The ground-state spin of spins 2 on a tube of 4 stacked triangles

All 12 sites have spin s = 2. H = Σ J Sᵢ·Sⱼ over 21 bonds:
J = 4 on 4–7, 5–8, 6–9
J = 2 on 1–2, 1–3, 1–4, 2–3, 2–5, 3–6, 7–10, 8–11, 9–12, 10–11, 10–12, 11–12
J = −1 on 4–5, 4–6, 5–6, 7–8, 7–9, 8–9
Without diagonalizing, which total spin from 0 to 24 has the least energy E(S)? M is the total Sᶻ.

Bounds are rounded outwards (lower ones down, upper ones up). Differences and the percentage come from the printed bounds.

Lieb–Mattis fails on the loop 1–2–3–1, with its 3 antiferromagnetic bonds. A best collinear state turns 2, 3, 4, 8, 9, 10 down and frustrates 2–3, 4–5, 4–6, 7–8, 7–9, 11–12, for an energy −168 + 2×32 = −104 and |M| = 0. A matrix-product state certifies E(0) ≤ −141.44. Any sector with a lower bound above that is out.

Split H − 12M into solvable pieces, whose minima add up to a lower bound. S(A) sums the spins on the sites A, and a ⊗ b → c gives the sizes of two spins and of their sum. M′ is a piece's own M:
  2 S₁·S₄ − 4M′ is least at 2 ⊗ 2 → 1: 2×(−5) − 4×1 = −14; likewise S₂·S₅, S₃·S₆, S₇·S₁₀, S₈·S₁₁ and S₉·S₁₂
  −S₄·S₅ is least at 2 ⊗ 2 → 4: −4; likewise S₄·S₆, S₅·S₆, S₇·S₈, S₇·S₉ and S₈·S₉
  4 S₄·S₇ − 8M′ is least at 2 ⊗ 2 → 1: 4×(−5) − 8×1 = −28; likewise S₅·S₈ and S₆·S₉
  S(1,2,3)² − 8M′ is least at spin 3: 12 − 8×3 = −12; likewise S(10,11,12)²
The pieces' fields total 8 + 4 = 12 on every site. Subtract the squares' s(s+1) terms, 36. The sum is −6×14 − 6×4 − 3×28 − 2×12 − 36 = −252, so at M = S, E(S) ≥ −252 + 12S. That reaches −141.44 at S ≈ 9.21, and excludes S ≥ 10.

A moment bound minimizes ⟨H⟩ requiring only ⟨O†O⟩ ≥ 0 for spin polynomials O of a given degree (at degree 3, scalars and vectors on connected sites), and that S² acts as S(S+1) in the moments used. Optimality adds two facts about a sector's lowest state: ⟨[H, Sᵢ·Sⱼ×Sₖ]⟩ = 0, and ⟨[O, [H, O]]⟩ ≥ 0 for O = Σ c Sᵢ·Sⱼ. Certified bounds on E(S) (costs are for S = 0), with a dash where one wasn't run:
S | multiplets | degree 1 (10 moments, <0.1 s) ≥ | degree 2 (232, 0.2 s) ≥ | + optimality (232, 0.4 s) ≥ | + degree 3 (1272, 3 s) ≥ | trial ≤
0 | 383,251 | −174.33 | −144.82 | −144.43 | −142.68 | −141.44
1 | 1,106,886 | −173.52 | −143.99 | −143.58 | −141.93 | −140.20
2 | 1,709,566 | −171.89 | −142.27 | −141.82 | −140.21 | –
3 | 2,134,286 | −169.45 | −139.66 | – | – | –
4 | 2,353,626 | −166.20 | −136.18 | – | – | –
5 | 2,371,666 | −162.14 | −131.83 | – | – | –
6 | 2,219,426 | −157.26 | −126.60 | – | – | –
7 | 1,945,581 | −151.57 | −120.51 | – | – | –
8 | 1,605,251 | −145.07 | −113.52 | – | – | –
9 | 1,249,666 | −137.75 | – | – | – | –
The spins not listed are already excluded.

Degree 1 removes S = 9; degree 2 removes S = 3 to 8; optimality removes none; degree 3 removes S = 2. E(0) is enclosed to 1.24 (0.88% of 141.44). The bounds don't decide between S = 0 and 1. The trial energy for S = 1 is 1.24 above that for 0, and E(1) is enclosed to 1.73.

Uncertified, symmetrized ⟨Sᵢ·Sⱼ⟩ at S = 0 in the last relaxation (trial state in brackets), for one bond of each symmetry class: −2.39 (−2.36) on 1–2, −3.73 (−3.76) on 1–4, 1.08 (0.88) on 4–5, −5.23 (−5.22) on 4–7.